Stretching zero-point energy of 3-cyclopentenone

Consider the 6 bonds to hydrogen of 3-cyclopentenone (SMILES O=C1CC=CC1), leaving out all other motion: 1, 2, 3 and 4 are C–H (1.106 Å, a = 1.96 Å⁻¹); 5 and 6 are C–H (1.093 Å, a = 1.91 Å⁻¹). With Δrᵢ a bond's extension and aᵢ its Morse parameter, let xᵢ = aᵢΔrᵢ ∈ ℝ, pᵢ = −i∂/∂xᵢ and yᵢ = 1 − exp(−xᵢ). Wilson's kinetic matrix and B3LYP/def2-SVP force constants, rounded and without couplings under 0.4%, give symmetric matrices g and f. In cm⁻¹, H = p·gp + y·fy, with

p·gp = 69.7(p₁² + p₂² + p₃² + p₄²) + 66.1(p₅² + p₆²) − 2.9(p₁p₂ + p₃p₄),
y·fy = 33600(y₁² + y₂² + y₃² + y₄²) + 38800(y₅² + y₆²) + 650(y₁y₂ + y₃y₄).

Bound its lowest eigenvalue E. All claims are about this model, not about experiment.

Bounds, including any figure marked "at least", are rounded outwards (lower ones down, upper ones up); within lower bounds, ε and d·η/2 are rounded up, and the bonds' energies down. The percentages below come from the printed numbers.

Uncoupled, each bond would be a Morse oscillator with energy √(gᵢᵢfᵢᵢ) − gᵢᵢ/4, in all 4·1512.90830 + 2·1584.93683 = 9221.50686. Since |2gᵢⱼpᵢpⱼ| ≤ ε(gᵢᵢpᵢ² + gⱼⱼpⱼ²) for ε = |gᵢⱼ|/√(gᵢᵢgⱼⱼ), and likewise for f, paying for the cross terms leaves the shares (0.979, 0.979, 0.979, 0.979, 1, 1) of the gᵢᵢ and (0.99, 0.99, 0.99, 0.99, 1, 1) of the fᵢᵢ. So E ≥ 4·1489.53 + 2·1584.93 = 9127.98, and with one quantum in bond 1 the next level is at least 12004.68.

Completing a square with any vector field F(x) gives p·gp ≥ div F − F·g⁻¹F. Take F = N(y − η) for a matrix N with diagonal d, so that div F = Σdᵢ(1 − yᵢ), and put η = f⁻¹d/2. What remains is a quadratic form, and

E ≥ tr N − d·η/2 whenever f − Nᵀg⁻¹N ⪰ 0.

For N = diag(1521.6, 1521.6, 1521.6, 1521.6, 1601.4, 1601.4) that matrix has the pivots 368, 3.35, 368, 3.35, 3.00, 3.00, and E ≥ 9289.2 − 101.30. The choice N = √(gf) makes the matrix vanish. Its trace is half the sum of the harmonic frequencies 3043.3, 3043.3, 3077.3, 3077.3, 3202.9, 3202.9, which before their rounding is at least 9323.5461. It has d = (1530.16, 1530.16, 1530.16, 1530.16, 1601.46, 1601.46) and η = (0.0226, 0.0226, 0.0226, 0.0226, 0.0206, 0.0206), whose unrounded values give d·η/2 ≤ 102.0663.

From above, take the product of exp(−bᵢ(1 − mᵢ)xᵢ + bᵢyᵢ), with b = (21.96, 21.96, 21.96, 21.96, 24.23, 24.23) and means ⟨y⟩ = m = (0.0226, 0.0226, 0.0226, 0.0226, 0.0206, 0.0206). Its energy is 4560.650 (kinetic) + 4559.284 (variances) + 102.240 (m·fm). Ritz's method multiplies it by polynomials in y. Each distance below is to the best opposite bound, 9221.485286 or 9221.485288, relative to the anharmonic correction 102.0663.

method | bound | distance | time
N diagonal | ≥ 9187.90 | 33% | 20 ms
N on bonds that meet (10 entries) | ≥ 9221.4798 | 0.0054% | 20 ms
N full (36 entries) | ≥ 9221.4798 | 0.0054% | 2 ms
degree 0 (1 function) | ≤ 9222.18 | 0.68% | 30 ms
degree 2 (28 functions) | ≤ 9221.496 | 0.010% | 40 ms
degree 4 (210 functions) | ≤ 9221.485298 | 1.2×10⁻⁵% | 60 ms
degree 6 (924 functions) | ≤ 9221.485288 | 2.0×10⁻⁶% | 60 ms

Temple's inequality, with the variance 0.0009114 at degree 6 and the next level's bound 12004.68, gives E ≥ 9221.485286. That beats the full N. So 9221.485286 ≤ E ≤ 9221.485288 for 3-cyclopentenone, and the uncoupled value is too high by at least 0.021.

Forcing some entries of N to zero, and maximizing its trace again, shows what the 5 kinds of pair with the largest |NᵢⱼNⱼᵢ| are worth; the loss is the fall in the lower bound. Couplings are relative to the geometric mean of the diagonal, and the correlation of the y's is the Ritz state's.

pairs | bonds | in g | in f | correlation | loss
(1,2) (3,4) | C–H, C–H | −0.021 | 0.010 | −0.015 | 33
(1,3) (2,4) | C–H, C–H | 0 | 0 | 0.000 | <0.3
(1,4) (2,3) | C–H, C–H | 0 | 0 | 0.000 | <0.3
(1,5) (2,5) (3,6) (4,6) | C–H, C–H | 0 | 0 | 0.000 | <0.3
(1,6) (2,6) (3,5) (4,5) | C–H, C–H | 0 | 0 | 0.000 | <0.3

For other masses, recalculate the full N, and the Ritz value at degree 6 with b and m adapted to the new g. A deuteron on bond 1 makes g₁₁ = 37.6 and 8822.9640 ≤ E ≤ 8822.9699. A deuteron on bond 5 makes g₅₅ = 35.61 and 8803.0842 ≤ E ≤ 8803.0898. In this model deuterium therefore prefers bond 5 (C–H), by at least 19 cm⁻¹.

Gaps and ratios use the printed bounds unless stated. Intermediate decimals and uncertified values are each rounded from full precision. The final lower bound is from Temple's inequality.